Is there a complete gap above band 1 of an oblique lattice with plane group p1?

An atom in the infinite continuum has H = −∇² + V with

V = −2 sin x − 1.5 sin y + 2 sin(x − y).

The coordinates are the phases bᵢ·r of the cell's reciprocal basis, so ∇² = ∂x² + 0.5∂x∂y + 2∂y², with energies in units of ħ²b₁²/2m. Reciprocal vectors G = (h, j) have integer entries, and |G|² = h² + 0.5hj + 2j². Bound Δ = min E₂(k) − max E₁(k), over the whole Brillouin zone of the primitive cell. Γ is the point k = 0.

Bounds are rounded outwards (lower ones down, upper ones up), and squared distances are rounded up. Percentages and bounds on Δ come from the printed numbers, unless marked “before rounding” or “by slope”.

Term by term V ≥ −(2×1 + 1.5×1 + 2×1) = −5.5, and subdividing the cell proves V ≥ v = −4.78. Treated as separate oscillators (uncertified), the wells give Δ ≈ 2.1.

well at (in units of π) | per primitive cell | V | curvatures κ | quanta √(2κ) | lowest level
(0.35, 0.70) | 1 | −4.78 | 2.27, 6.39 | 2.13, 3.57 | −1.93

Symmetry and time reversal leave 1/2 of the zone, a polygon with corners (4/31, −16/31), (−4/31, 16/31), (19/31, −14/31), (12/31, 14/31) and (12/31, −17/31), where |k|² ≤ 20/31. Plane waves up to a cutoff give upper bounds. On the rest H(k) ≥ d(G) = (|G| − |k|max)² − 4.78. If every d exceeds −0.3, subtracting Σ V|G⟩⟨G|V/(d + 0.3) over them (Schur) gives a lower matrix, whose levels below −0.3 are lower bounds at every k. Where a coarse search puts the edges, the two matrices give:

G² up to | waves | least d | E₁ at (1/2, −1/2) | E₂ at (1/2, 0)
5 | 13 | (√7 − 0.803)² − 4.78 ≈ −1.4 | ≤ −1.98, no lower bound | ≤ −0.28, no lower bound
10 | 27 | (√12.5 − 0.803)² − 4.78 ≈ 2.7 | [−2.183, −2.149] | [−0.469, −0.443]
20.5 | 51 | (√22.5 − 0.803)² − 4.78 ≈ 10.7 | [−2.1635, −2.1622] | [−0.45242, −0.45224]
41 | 97 | (√45 − 0.803)² − 4.78 ≈ 30.1 | [−2.16302, −2.16301] | [−0.45234, −0.45233]

With 97 waves, the symmetry points and corners show that Δ ≤ −0.45 + 2.17 = 1.72:

k | levels for V = 0 | E₁ | E₂
Γ | 0, 1 (×2) | [−2.20, −2.19] | [−0.40, −0.39]
(1/2, 0) | 1/4 (×2) | [−2.20, −2.19] | [−0.46, −0.45]
(0, 1/2) | 1/2 (×2) | [−2.17, −2.16] | [−0.43, −0.42]
(1/2, −1/2) | 5/8 (×2) | [−2.17, −2.16] | [−0.42, −0.41]
(4/31, −16/31) | 16/31 (×2) | [−2.17, −2.16] | [−0.43, −0.42]
(19/31, −14/31) | 20/31 (×3) | [−2.17, −2.16] | [−0.42, −0.41]

In between, use that H(k) − |k|² is affine in k. Cut the domain into six cells and freeze the lowest state of each centre. Its energy is at least E₁ and convex in k, so the corners prove E₁ ≤ −1.77:

corners | top Ritz value there
(0, 0), (−4/31, 16/31), (12/31, 14/31) | −1.97, −2.05, −2.01
(4/31, −16/31), (0, 0), (8/31, −1/31) | −1.93, −2.13, −2.13
(4/31, −16/31), (19/31, −14/31), (8/31, −1/31) | −2.02, −2.07, −2.02
(4/31, −16/31), (19/31, −14/31), (12/31, −17/31) | −2.10, −2.09, −2.15
(8/31, −1/31), (0, 0), (12/31, 14/31) | −2.14, −2.10, −1.91
(8/31, −1/31), (19/31, −14/31), (12/31, 14/31) | −2.16, −1.81, −1.77

For E₂, cut the domain afresh, and in each cell add to the lower matrix a large multiple of the projector on the centre's lowest state. That has rank one, so the least eigenvalue μ is still at most E₂. For any point c, μ − |k − c|² is concave in k, so its least value at the corners bounds the whole cell. With rounded entries this gives E₂ ≥ −0.94:

corners | μ there | c | squared distance to c | least difference
(0, 0), (−4/31, 16/31), (12/31, 14/31) | −0.50, −0.43, −0.56 | (0.21, 0.25) | 0.20, 0.22, 0.14 | −0.70
(4/31, −16/31), (0, 0), (8/31, −1/31) | −0.54, −0.40, −0.48 | (0.19, −0.3) | 0.11, 0.19, 0.16 | −0.65
(4/31, −16/31), (19/31, −14/31), (8/31, −1/31) | −0.55, −0.44, −0.45 | (0.18, −0.32) | 0.09, 0.20, 0.19 | −0.64
(4/31, −16/31), (19/31, −14/31), (12/31, −17/31) | −0.48, −0.49, −0.42 | (0.38, −0.48) | 0.08, 0.06, 0.01 | −0.56
(8/31, −1/31), (0, 0), (12/31, 14/31) | −0.44, −0.48, −0.60 | (0.23, 0.27) | 0.18, 0.23, 0.11 | −0.71
(8/31, −1/31), (19/31, −14/31), (12/31, 14/31) | −0.46, −0.49, −0.58 | (0.49, 0.03) | 0.07, 0.45, 0.35 | −0.94

Conversely, E₁ ≥ −2.16302 at (1/2, −1/2) and E₂ ≤ −0.45233 at (1/2, 0), so Δ ≤ 1.71069. The slack is the distance to that, as a share of its size. Now bisect the worst cell repeatedly, each half keeping its parent's bound if that is better. Here the corner values and distances aren't rounded. For comparison, the last column uses only that √(E + 4.78) has slope at most 1 in k, with at least as many cells.

cells | max E₁ ≤ | min E₂ ≥ | Δ ≥ | slack | time | Δ ≥, by slope
3 + 3 | −1.36 | −1.24 | 0.12 | 93% | 52 ms | −5.20
6 + 6 | −1.77 | −0.93 | 0.84 | 51% | 0.1 s | −3.04
24 + 24 | −2.09 | −0.50 | 1.59 | 7.1% | 0.6 s | −0.12
100 + 100 | −2.1557 | −0.4527 | 1.7030 | 0.45% | 2.9 s | 0.84
400 + 100 | −2.16274 | −0.45266 | 1.71008 | 0.036% | 4.8 s | 1.30

So 1.71008 ≤ Δ ≤ 1.71069, and the gap is complete. Before rounding, the cutoff's uncertainty in the two levels behind the upper bound makes up under 1% of this interval. Discarding the cells whose bounds rule them out puts the minimum within 0.32 of (1/2, 0), up to symmetry. The oscillator estimate is about 1.2 times the gap.

The same proof at other depths gives:

V scaled by | max E₁ | min E₂ | Δ
0.25 | [0.12, 0.13] | [0.37, 0.39] | [0.24, 0.27]
0.5 | [−0.57, −0.56] | [0.28, 0.30] | [0.84, 0.87]
0.75 | [−1.35, −1.33] | [0.00, 0.01] | [1.33, 1.36]
1 | [−2.16302, −2.16274] | [−0.45266, −0.45233] | [1.71008, 1.71069]